The best shape of cluster for the Kondo–Heisenberg model on the square bilayer at n = 1

Spin-½ electrons move on an infinite two-dimensional lattice with sites A and B in each cell. Each site i also has a localized spin ½, labelled i′. Each cell's bonds, with the far end's cell offset in brackets, are of two types:
  α: A–A(1,0), B–B(1,0), A–A(0,1), B–B(0,1), with t = 1, J′ = 0.5
  β (between the layers): A–B, with t = 0.7, J′ = 0.24
Each site has five bonds.

  H = Σ_bonds [−t T_ij + J′ S_i′·S_j′] + Σ_sites J_K S_i·S_i′,

with T_ij = Σ_σ (c†_iσ c_jσ + h.c.) and S_i the spin at i. Here J_K = 6. There is n = 1 electron per site, and e is the ground-state energy per site.

Which of these clusters of four sites gives the highest lower bound on e? Sites are named by position, so B10 is site B of cell (1,0).
  (a) A00 B00 A01 A11
  (b) A00 B00 A01 A10
  (c) A00 B00 A01 B10
  (d) A00 B00 A01 B01

Bounds are rounded outwards (lower ones down, upper ones up), and a tiny safety margin can shift even round values. Gaps come from the printed numbers.

Averaging a ground state over the lattice's symmetries keeps its energy and gives equivalent terms equal means. All sites are equivalent. So if a cluster operator h has the same total coefficient, for each type of term, as one cell of H, then 2e = ⟨h⟩, which is at least the lowest level λ of h over all sectors of particle number and Sᶻ. Particle–hole symmetry makes a chemical potential unnecessary. A cluster's means refer to the lowest state of h, or to a mixture if there are several. A cell has four α bonds and one β bond, so with the sites numbered as listed, equal weights are:
cluster | bonds | shape | weight of a bond (α, β) | of a site
(a) | α 13 34, β 12 | path | 2, 1 | 1/2
(b) | α 13 14, β 12 | star | 2, 1 | 1/2
(c) | α 13 24, β 12 | path | 2, 1 | 1/2
(d) | α 13 24, β 12 34 | 4-ring | 2, 1/2 | 1/2

Upper bounds come from trial states. Uncorrelated sites, filled at random so as to minimize just the on-site terms, have energy −4.5. A Fermi sea among frozen local spins (hardly any net spin) gives e ≤ −2.7117. Separate strips holding 3/5 of the bonds, in matrix-product states of bond dimension 120, give e ≤ −4.6571. A gap is the distance from a lower bound to −4.6571, relative to the energy −4.5 + 4.6571 = 0.1571 gained over the uncorrelated sites.

N lists the particle numbers in one optimal mixture, with uncertified probabilities.
cluster | equal weights | optimized weights | gap | N | seconds
(a) | −5.8546 | −5.3571 | 446% | 4 | 0.2
(b) | −5.8467 | −5.1755 | 330% | 4 | 0.1
(c) | −5.9924 | −5.9783 | 841% | 4 | 0.1
(d) | −5.9584 | −5.9584 | 828% | 4 | <0.1

Cluster (b) is best either way. More bonds do not settle it: (d) has 4, against 3 in (b). Reweighting helps (b) most, by 0.6712.

The weights of (c) round to
  h = −4(T_13 + T_24)/2 − 0.7 T_12 + 12.09(S_1·S_1′ + S_2·S_2′)/2 − 0.09(S_3·S_3′ + S_4·S_4′)/2 + 2(S_1′·S_3′ + S_2′·S_4′)/2 + 0.24 S_1′·S_2′.
With 0, 1, 2, … electrons the lowest levels are about −1.51, −6.38, −10.73, −11.37, −11.956, −11.37, −10.73, −6.38, −1.51. The proved minimum gives e ≥ −11.9565/2 ≥ −5.9783.

The weights of (a) round to
  h = −2.35 T_13 − 1.65 T_34 − 0.7 T_12 + 3.58 S_1·S_1′ − 0.06 S_2·S_2′ + 8.22 S_3·S_3′ + 0.26 S_4·S_4′ + 1.14 S_1′·S_3′ + 0.86 S_3′·S_4′ + 0.24 S_1′·S_2′.
The levels are about −1.12, −7.54, −10.33, −10.683, −10.715, −10.683, −10.33, −7.54, −1.12. The proved minimum gives e ≥ −10.7154/2 = −5.3577. A separate certificate, not shown, has less rounded coefficients, and its own minimum over all particle numbers gives −5.3571.

For (b), h is the sum over rows of the coefficient times the average of the operators.
operators | equal share | mean at equal shares (uncertified) | optimized coefficient, rounded
S_i·S_i′, total 12:
  S_1·S_1′ | 1/4 | −0.34 | 11.47
  S_2·S_2′ | 1/4 | −0.73 | 0
  S_3·S_3′, S_4·S_4′ | 1/2 | −0.53 | 0.53
The terms that leave no choice add −4(T_13 + T_14)/2 − 0.7 T_12 + 2(S_1′·S_3′ + S_1′·S_4′)/2 + 0.24 S_1′·S_2′.
The levels are about −1.03, −9.56, −10.19, −10.349, −10.351, −10.349, −10.19, −9.56, −1.03. The proved minimum gives e ≥ −10.3512/2 = −5.1756. A separate certificate with less rounded coefficients gives −5.1755. Equal weights let ⟨S_1·S_1′⟩ exceed ⟨S_2·S_2′⟩ by 0.39, and the optimum brings both to about −0.60.

The gap 0.5184 of (b) splits among the terms of H by the difference of their uncertified means:
term | coefficient per site | mean in the bound | in the best trial state | part of the gap
T_ij on α bonds | −2 | 0.6599 | 0.1249 | 1.0700
T_ij on β bonds | −0.35 | 0.2210 | 0.1609 | 0.0210
S_i·S_i′ | 6 | −0.5970 | −0.7213 | −0.7458
S_i′·S_j′ on α bonds | 1 | −0.1915 | −0.0209 | 0.1706
S_i′·S_j′ on β bonds | 0.12 | −0.0409 | −0.0194 | 0.0026

Two shapes can share H, each adding its own λ. Pairing (b) with (a), (c) or (d) gains nothing at this precision.

Result: −5.1755 ≤ e ≤ −4.6571, a gap of 330%. The lower bound comes from the separate certificate for cluster (b).

With J_K and J′ set to zero, the optimized bounds become (a) −3.3235, (b) −2.9138, (c) −4.0608 and (d) −4.0001, so the lead is unchanged.